A particle in a floor plan of 15 rectangles

· · A · · ·
· B C D E F
G H I J K ·
L M N · · ·
· · O · · ·

The columns are 4, 4, 2, 1, 1 and 1 wide, and the rows, from the top, 2, 4, 1, 4 and 4 high. Bound the lowest eigenvalue λ of the continuum −∇² in the lettered region, with ψ = 0 on its walls. How is the kinetic energy shared between the directions?

Bounds, including the ranges in percent, are rounded outwards (lower ones down, upper ones up). Gaps and those ranges come from the printed bounds.

Enlarging the region lowers λ, so the enclosing 13×15 box gives λ ≥ π²(1/169 + 1/225) ≥ 0.1022. Rounding it into a disc of the same area 100 also lowers it (Faber–Krahn), so λ ≥ 2.4048²π/100 ≥ 0.1816. Along a wall-to-wall chord of length ℓ, the kinetic energy is at least π²/ℓ² per unit probability. Summed over the axis-parallel chords through a point, 1/ℓ² is 1/225 + 1/144 = 41/3600 in I; 1/225 + 1/100 = 13/900 in N; 1/225 + 1/81 = 34/2025 in C; 1/144 + 1/81 = 25/1296 in H; 1/100 + 1/81 = 181/8100 in M; 1/81 + 1/81 = 2/81 in B; and no less in A, D, E, F, G, J, K, L and O. So λ ≥ 41π²/3600 ≥ 0.1124.

The inscribed 6×9 rectangle BCHIMN gives λ ≤ 13π²/324 ≤ 0.3961. A better trial state mixes the normalized ground states of four rectangles, each extended by zero: u₁ on BCHIMN (6×9, level 0.3961), u₂ on GHILMN (10×5, level 0.4935), u₃ on BCDEHIJK (8×5, level 0.5490) and u₄ on BCDEF (9×4, level 0.7387). Where they overlap, (∫uᵢuⱼ, ∫∇uᵢ·∇uⱼ) is (0.495, 0.110) for u₁u₂; (0.602, 0.167) for u₁u₃; (0.423, 0.102) for u₁u₄; (0.0154, −0.0836) for u₂u₃; (0.910, 0.469) for u₃u₄. These are rounded to the safe side, and ψ = 10u₁ + 7u₂ + 6u₃ − u₄ has ∫ψ² ≥ 309.4536 and ∫|∇ψ|² ≤ 105.0438, so λ ≤ 0.3395.

Hersch's method gives each shared edge its own number p, and adds p∫ψ² over that edge to the energy on one side and −p∫ψ² on the other, which changes nothing in total. Each rectangle then separates into intervals with these Robin coefficients at their ends (∞ at walls), and λ is at least the lowest rectangle's level. The table gives each interval's two coefficients and its ground state, with rounded constants and coordinates measured within the rectangle, and adds up the exact levels, each rounded down.

rectangle | x ends: ground state | y ends: ground state | level ≥
A | (∞, ∞): sin(πx/2) | (−1.48, ∞): sinh(1.47(2−y)) | 2.467 − 2.167 = 0.300
B | (∞, 0.07): sin(0.433x) | (−0.12, ∞): sin(0.297(4−y)) | 0.187 + 0.087 = 0.274
C | (−0.07, 0.41): cos(0.338x + 0.20) | (0.12, 1.48): sin(0.400(4−y) + 0.26) | 0.114 + 0.159 = 0.273
D | (−0.41, 0.6): sinh(0.230(1−x) + 0.40) | (0.5, ∞): sin(0.572(4−y)) | −0.053 + 0.327 = 0.274
E | (−0.6, 1.11): sinh(0.365(1−x) + 0.34) | (1.06, ∞): sin(0.648(4−y)) | −0.134 + 0.420 = 0.286
F | (−1.11, ∞): sinh(0.581(1−x)) | (∞, ∞): sin(πy/4) | −0.338 + 0.616 = 0.278
G | (∞, −0.92): sinh(0.919x) | (−0.59, ∞): sin(1.06(1−y)) | −0.845 + 1.133 = 0.288
H | (0.92, 0.19): sin(0.401x + 0.41) | (0, 0.12): cos(0.340y) | 0.160 + 0.115 = 0.275
I | (−0.19, 1.01): sin(0.373(2−x) + 0.35) | (0.3, −0.12): cos(0.368y − 0.68) | 0.139 + 0.135 = 0.274
J | (−1.01, 0.84): cosh(1.04(1−x) + 1.1) | (∞, −0.5): sin(1.17y) | −1.076 + 1.358 = 0.282
K | (−0.84, ∞): sin(0.682(1−x)) | (∞, −1.06): sinh(0.427y) | 0.464 − 0.183 = 0.281
L | (∞, −0.34): sinh(0.269x) | (∞, 0.59): sin(0.589y) | −0.073 + 0.347 = 0.274
M | (0.34, 0.25): cos(0.349x − 0.77) | (∞, 0): sin(πy/8) | 0.121 + 0.154 = 0.275
N | (−0.25, ∞): sin(0.583(2−x)) | (1.48, −0.3): sinh(0.245y + 0.17) | 0.339 − 0.061 = 0.278
O | (∞, ∞): sin(πx/2) | (∞, −1.48): sinh(1.48y) | 2.467 − 2.191 = 0.276

Hence λ ≥ 0.273, set by C. Subdividing tightens this. Each row below uses the optimal p on its grid for the lower bound, and Rayleigh–Ritz with piecewise biquadratic functions for the upper one. Graded parts grow as 1:3:5:… from both ends.

parts per side | numbers p | functions | lower | upper | gap/upper | time
1 | 19 | 39 | 0.275 | 0.302 | 8.9% | 6 ms
2 equal | 98 | 197 | 0.284 | 0.299 | 5.0% | 20 ms
4 equal | 436 | 873 | 0.2907 | 0.2969 | 2.1% | 40 ms
8 equal | 1832 | 3665 | 0.2937 | 0.2964 | 0.91% | 0.2 s
8 graded | 1832 | 3665 | 0.2947 | 0.2962 | 0.51% | 0.2 s
16 graded | 7504 | 15009 | 0.29570 | 0.29610 | 0.14% | 1.4 s

The certificate's 0.273 closes 80% of the gap between Faber–Krahn's 0.1816 and the upper bound 0.29610.

Let T be the ground state's kinetic energy along the x axis. Multiplying that term by t is the same as dividing lengths along the axis by √t, and the new level is at most 0.29610 + (t − 1)T.

t | lower | upper | hence
0.25 | 0.16903 | 0.16936 | T ≤ 0.170
0.64 | 0.24053 | 0.24105 | T ≤ 0.155
0.81 | 0.26732 | 0.26792 | T ≤ 0.152
1.21 | 0.32485 | 0.32560 | T ≥ 0.136
1.44 | 0.35559 | 0.35642 | T ≥ 0.135
4 | 0.6545 | 0.6559 | T ≥ 0.119

With 0.29570 ≤ λ ≤ 0.29610, T is 45% to 52% of λ along x (the best trial state has 48.7%).